Choosing moments to bound the energy of a C₁₃H₁₃ cation with one hexagon in the Hubbard model

The neutral parent is C₁₃H₁₃, with the SMILES [CH2]C=CC1=CC=CC(=CC=C)C1=C. Its 13 carbons, numbered in that order, have one π orbital each, and the 13 bonds are 1–2–…–11, 12–13, 4–12 and 8–12. The Hamiltonian is H = −t Σ hᵢⱼ + U Σ nᵢ↑nᵢ↓, where hᵢⱼ = Σσ (c†ᵢσ cⱼσ + h.c.) hops along a bond. Here t = 1 and U = 2, so energies are in units of t.

E₀ is the lowest energy of this finite lattice model with 12 π electrons. Which of 10 families of constraints raise a lower bound on it most?

Bounds are rounded outwards (lower ones down, upper ones up), and in the table of candidates, shares between 1.5% and 2% are rounded down. Unless stated otherwise, gaps and percentages come from the printed numbers.

The Hückel levels are ±2.314, ±1.732, ±1.414, ±1.234, ±1, ±0.350 and 0, so 12 free electrons close a shell below a gap of 0.350, at a total of −16.09. With the interaction, the best determinant found, which breaks spin symmetry with |n↑ − n↓| up to 0.56, gives E₀ ≤ −10.6005, and a matrix-product state of bond dimension 200 gives E₀ ≤ −11.4989. Their difference, 0.8984, serves as the correlation energy.

A ground state makes the matrix ⟨A†B⟩ positive semidefinite for A, B in any list of operators, and has ⟨A†(Σnᵢ − 12)⟩ = 0, so the least ⟨H⟩ under these conditions is a lower bound. The first list has 1, cᵢσ, nᵢ, nᵢ↑nᵢ↓, cᵢ↑cᵢ↓, the spins Sᵢ and their adjoints. Averaging over spin rotations and the symmetry (1↔11, 2↔10, 3↔9, 4↔8, 5↔7) leaves 312 unknown moments, and the bound is −16.0892, which up to rounding is no better than dropping the interaction. No state has the optimal moments found. They make atom 12 empty, single and double with probabilities p₀ = 0.000, p₁ = 1.000 and p₂ = 0.000, for which Cauchy–Schwarz limits √(⟨h₄,₁₂⟩² + ⟨h₈,₁₂⟩² + ⟨h₁₂,₁₃⟩²) to √(8p₁)(√p₀ + √p₂) = 0.00, yet they have √(0.814² + 0.814² + 1.602²) = 1.97.

At atom 4 the equations of motion are
  [c₄↑, H] = −c₃↑ − c₅↑ − c₁₂↑ + 2n₄↓c₄↑,
  [n₄↓c₄↑, H] = 2n₄↓c₄↑ − (n₄↓c₃↑ − S⁻₄c₃↓ + c†₃↓c₄↑c₄↓) − (n₄↓c₅↑ − S⁻₄c₅↓ + c†₅↓c₄↑c₄↓) − (n₄↓c₁₂↑ − S⁻₄c₁₂↓ + c†₁₂↓c₄↑c₄↓).
They suggest some of these 10 candidates, each taken together with adjoints, spin-rotated images and i ↔ j:
- Hubbard operators: nᵢ↓cᵢ↑ on the 13 atoms
- bond hops: c†ᵢσ cⱼσ′ on the 13 bonds
- spin-dressed electrons: Sᶻᵢcⱼ↑ + S⁻ᵢcⱼ↓ on the 13 bonds
- charge-dressed electrons: nᵢcⱼ↑ on the 13 bonds
- pair-dressed holes: c†ⱼ↓cᵢ↑cᵢ↓ on the 13 bonds
- electron triples: cᵢ↑cᵢ↓cⱼ↑ on the 13 bonds
- assisted hops: Σσ (nᵢ,−σ − ½)c†ᵢσ cⱼσ on the 13 bonds
- distant charge dressings: nᵢcₖ↑ on the 16 pairs i, k two bonds apart
- two-site density matrices: ρ ⪰ 0 on the 13 bonds
- three-site density matrices: ρ ⪰ 0 on the 16 connected triples

Each round tries every candidate left. The table gives the share of the remaining gap that it closes, and the best is kept. A row ends when its family is kept, and too large means over 3500 moments. Nothing tried in round 6 reaches 2%, so we stop there. Figures for sets whose bounds aren't printed use unrounded values.

candidate | round 1 | round 2 | round 3 | round 4 | round 5 | round 6
Hubbard operators | 85%
bond hops | 75% | 3% | 6% | 3% | 1% | 0%
spin-dressed electrons | 0% | 48%
charge-dressed electrons | 48% | 14% | 12% | 12% | 19%
pair-dressed holes | 48% | 6% | 8% | 18%
electron triples | 0% | 0% | <0.1% | 1% | 0.4% | 0.2%
assisted hops | 38% | 0.1% | 1.5% | 0.1% | 0% | 0%
distant charge dressings | 0% | 12% | 6% | 6% | 10% | too large
two-site density matrices | 35% | 1% | 2% | 0% | 0% | 0%
three-site density matrices | 69% | 34% | 25%

round | added | moments | largest block | seconds for the kept set | E₀ ≥ | gap/correlation energy
1 | Hubbard operators | 436 | 16 | 0.2 | −12.2083 | 79%
2 | spin-dressed electrons | 879 | 30 | 0.9 | −11.8670 | 41%
3 | three-site density matrices | 1348 | 30 | 3.5 | −11.7759 | 31%
4 | pair-dressed holes | 1948 | 44 | 6.9 | −11.7267 | 25%
5 | charge-dressed electrons | 2796 | 58 | 24 | −11.6844 | 21%

The spin-dressed electrons work together with the Hubbard operators: they raise the bound by under 0.001 in round 1, but by 0.3413 in round 2. Once the Hubbard operators are in, the gain from bond hops falls from 3.455 to 0.022. Leaving one family out of the final set multiplies its gap by 2.2 (Hubbard operators), 1.62 (spin-dressed electrons), 1.29 (three-site density matrices), 1.31 (pair-dressed holes) and 1.23 (charge-dressed electrons).

Here are some uncertified moments of the optima found, beside the symmetry-averaged trial state's. Spin correlations are left out where the energy needn't fix them yet.

moment | round 1 | round 2 | round 5 | trial state
⟨n₁⟩ | 0.919 | 0.923 | 0.920 | 0.915
⟨n₂⟩ | 0.932 | 0.944 | 0.958 | 0.960
⟨n₃⟩ | 0.901 | 0.894 | 0.893 | 0.882
⟨n₄⟩ | 0.929 | 0.933 | 0.929 | 0.946
⟨n₅⟩ | 0.921 | 0.902 | 0.895 | 0.865
⟨n₆⟩ | 0.936 | 0.935 | 0.938 | 0.940
⟨n₁₂⟩ | 0.937 | 0.956 | 0.958 | 0.981
⟨n₁↑n₁↓⟩ | 0.071 | 0.090 | 0.099 | 0.107
⟨n₂↑n₂↓⟩ | 0.138 | 0.143 | 0.154 | 0.158
⟨n₃↑n₃↓⟩ | 0.084 | 0.106 | 0.117 | 0.125
⟨n₄↑n₄↓⟩ | 0.132 | 0.150 | 0.155 | 0.171
⟨n₅↑n₅↓⟩ | 0.104 | 0.117 | 0.120 | 0.126
⟨n₆↑n₆↓⟩ | 0.125 | 0.139 | 0.146 | 0.158
⟨n₁₂↑n₁₂↓⟩ | 0.143 | 0.159 | 0.165 | 0.177
⟨h₁₂⟩ | 1.460 | 1.455 | 1.462 | 1.507
⟨h₂₃⟩ | 1.110 | 1.096 | 1.070 | 1.032
⟨h₃₄⟩ | 1.084 | 1.115 | 1.151 | 1.176
⟨h₄₅⟩ | 1.076 | 1.083 | 1.079 | 1.079
⟨h₄,₁₂⟩ | 0.855 | 0.847 | 0.839 | 0.795
⟨h₅₆⟩ | 1.228 | 1.239 | 1.239 | 1.255
⟨h₁₂,₁₃⟩ | 1.364 | 1.384 | 1.393 | 1.458
⟨S₁·S₂⟩ | – | −0.367 | −0.357 | −0.371
⟨S₂·S₃⟩ | – | −0.213 | −0.184 | −0.160
⟨S₃·S₄⟩ | – | −0.211 | −0.201 | −0.203
⟨S₄·S₅⟩ | – | −0.195 | −0.176 | −0.160
⟨S₄·S₁₂⟩ | – | −0.127 | −0.101 | −0.087
⟨S₅·S₆⟩ | – | −0.256 | −0.243 | −0.226

With the multipliers checked in interval arithmetic, the families kept give −11.6844 ≤ E₀ ≤ −11.4989. For other values of U, here is the bracket with the first list and Hubbard operators, and the share of it that one more family closes.

U | 1 | 4 | 8 | 16
E₀ ≤ | −13.548 | −8.640 | −5.922 | −4.162
E₀ ≥ | −13.823 | −10.047 | −7.830 | −6.170
bond hops | 0.2% | 3% | 1% | 1%
spin-dressed electrons | 48% | 46% | 46% | 49%
charge-dressed electrons | 16% | 13% | 15% | 29%
pair-dressed holes | 8% | 3% | 2% | 2%
electron triples | 0% | 0% | 0% | 0%
assisted hops | 0% | 1% | 11% | 41%
distant charge dressings | 18% | 7% | 5% | 7%
two-site density matrices | 0.1% | 3% | 21% | 47%
three-site density matrices | 28% | 40% | 54% | 71%